TM gap above band 3 of a hexagonal photonic crystal of round rods, with plane group p3

Light in the plane of an infinite crystal obeys −∇²E = (2πν)² εE, for the field perpendicular to the plane, where ν is 1 over the vacuum wavelength. The cell is spanned by two unit vectors 120° apart. With centres in fractional coordinates, ε = 9 in discs of radius 0.12 centred at (0.45, 1/3), (2/3, 7/60) and (53/60, 0.55); ε = 9 in a disc of radius 0.09 centred at (1/3, 2/3); and ε = 2 elsewhere. Bound max ν₃(k) and min ν₄(k) over the Brillouin zone.

Bounds, including that on |k|, are rounded outwards (lower ones down, upper ones up). So are the percentages that bound gap/midgap, which come from the printed bounds on ν.

Wave vectors are listed in the reciprocal basis, so exp(2πi G·r) is periodic for integers G = (h, j), and |G|² = (4/3)[h² + hj + j²]. The discs fill f = 3×π×0.12²/(√3/2) ≈ 0.1567 and π×0.09²/(√3/2) ≈ 0.02938 of the cell. So ε has mean 3.303 and Fourier coefficients 7 × Σ f F S, where F = 2J₁(x)/x at x = 2π|G| × radius, and S is the mean of exp(−2πi G·r) over the centres. These are the first few, with each entry calculated from unrounded values:

G | G² | x | F | S | coefficient
(1, 0) | 4/3 | 0.87, 0.65 | 0.908, 0.948 | −0.236 + 0.409i, −0.5 − 0.866i | −0.333 + 0.238i
(1, 1) | 4 | 1.51, 1.13 | 0.741, 0.848 | −0.166 + 0.517i, 1 | 0.040 + 0.420i
(2, 0) | 16/3 | 1.74, 1.31 | 0.666, 0.801 | 0.138 + 0.239i, −0.5 + 0.866i | 0.018 + 0.317i
(1, 2) | 28/3 | 2.30, 1.73 | 0.468, 0.671 | 0.849 + 0.008i, −0.5 + 0.866i | 0.367 + 0.123i
(2, 1) | 28/3 | 2.30, 1.73 | 0.468, 0.671 | −0.418 − 0.739i, −0.5 − 0.866i | −0.284 − 0.499i
(3, 0) | 12 | 2.61, 1.96 | 0.358, 0.591 | −0.059, 1 | 0.099
(2, 2) | 16 | 3.02, 2.26 | 0.221, 0.483 | −0.386 + 0.519i, 1 | 0.006 + 0.126i

Write [g] for a function's matrix in the kept plane waves. Ritz's method, with [ε], gives upper bounds. By Cauchy–Schwarz, multiplication by a positive g is at least the operator that is [1/g]⁻¹ on those waves and 0 on the rest. Apply that to g = c − ε, with a constant c > 9. The omitted waves then decouple and see ε = c. So replacing [ε] by c − [1/g]⁻¹ gives lower bounds, so long as each omitted wave has |k + G|² ≥ cν².

Symmetry and time reversal leave 1/6 of the zone, a triangle with corners Γ = (0, 0), K′ = (2/3, −1/3) and K = (1/3, 1/3). There |k| ≤ 0.6667, so c = (least omitted |G| − 0.6667)²/0.66², rounded down, serves up to ν = 0.66. Where a coarse search puts the edges:

waves | next G² | c | ν₃ at Γ | ν₄ at Γ | time
13 | 16/3 | 6.19 | ≤ 0.547, no lower bound | ≤ 0.575, no lower bound | 5 ms
43 | 52/3 | 28 | [0.5208, 0.5285] | [0.550, 0.562] | 12 ms
121 | 48 | 90 | [0.5261, 0.5275] | [0.5579, 0.5595] | 73 ms
349 | 388/3 | 263 | [0.52697, 0.52721] | [0.55893, 0.55924] | 0.8 s

With 349 waves, the symmetry points and corners have:

k | vacuum ν² | ν₃ | ν₄
Γ | 0, 4/3 (×6) | [0.526, 0.528] | [0.558, 0.560]
M = (1/2, 0) | 1/3 (×2), 1 (×2) | [0.493, 0.495] | [0.567, 0.568]
K′ | 4/9 (×3), 16/9 (×3) | [0.395, 0.396] | [0.616, 0.617]

The quadratic form is convex in k. So on a triangle, the top Ritz value in the centre's three lowest states is greatest at a corner, and bounds ν₃ from above. Five triangles give ν₃ ≤ 0.5642:

corners | its ν there
Γ, (1/3, −1/6), (1/6, 1/6) | 0.5555, 0.5217, 0.5216
(1/6, 1/6), (1/3, −1/6), (1/3, 1/12) | 0.5011, 0.5376, 0.4918
(1/6, 1/6), (1/3, 1/12), K | 0.4870, 0.4900, 0.3999
(1/3, −1/6), (1/2, 0), K | 0.5642, 0.5010, 0.4424
(1/3, −1/6), K′, (1/2, 0) | 0.4885, 0.3999, 0.5194

For ν₄, take the lower-bound form, replace it by its tangent in k at the centre, and add a large penalty, of rank three, on its own three lowest states there. The least eigenvalue is then at most ν₄², and concave in k, so it's least at a corner. Five triangles give ν₄ ≥ 0.5309, as the worst cell keeps the better bound that the same test gave on a larger cell, from which it was cut:

corners | its ν there | bound kept from a larger cell
Γ, (1/3, −1/6), (1/6, 1/6) | 0.5423, 0.5664, 0.5606 | –
(1/6, 1/6), (1/3, −1/6), K | 0.5887, 0.4995, 0.5959 | 0.5309 on Γ, (1/3, −1/6), K
(1/3, −1/6), (1/2, 0), (1/3, 1/12) | 0.5725, 0.5598, 0.5577 | –
(1/3, −1/6), K′, (1/2, 0) | 0.5834, 0.6097, 0.5405 | –
(1/3, 1/12), (1/2, 0), K | 0.5771, 0.5470, 0.6080 | –

Now bisect the worst cell repeatedly, each half keeping its parent's bound if that is better.

triangles | max ν₃ ≤ | min ν₄ ≥ | gap/midgap ≥ | time
1 + 1 | 0.5934 | 0.5146 | not proved | 0.5 s
5 + 5 | 0.5642 | 0.5309 | not proved | 2.6 s
20 + 20 | 0.5291 | 0.5558 | 4.9% | 9.8 s
80 + 80 | 0.5273 | 0.5589 | 5.8% | 31 s

So 0.5273 < ν < 0.5589 has no TM mode. Conversely ν₃ ≥ 0.52697 at Γ and ν₄ ≤ 0.55924 there too, which encloses both edges and limits the ratio to 6.0%. Before rounding, the cutoff's uncertainty in those two levels makes up nearly all of the enclosures' combined width. Those two Ritz states hold 81% and 71% of their electric energy where ε = 9.

TE modes fill this gap: band 3 runs from below 0.429 at K′ to above 0.659 at Γ.

With 151 waves and other sizes:

radius | max ν₃ | min ν₄
0.105, 0.075 | [0.556, 0.559] | [0.597, 0.600]
0.115, 0.085 | [0.535, 0.538] | [0.570, 0.573]
0.125, 0.095 | [0.516, 0.519] | [0.545, 0.548]
0.135, 0.105 | [0.500, 0.502] | [0.522, 0.525]

Raising ε anywhere lowers every frequency, so 0.538 < ν < 0.545 stays free of TM modes even if each radius errs independently by up to 0.005.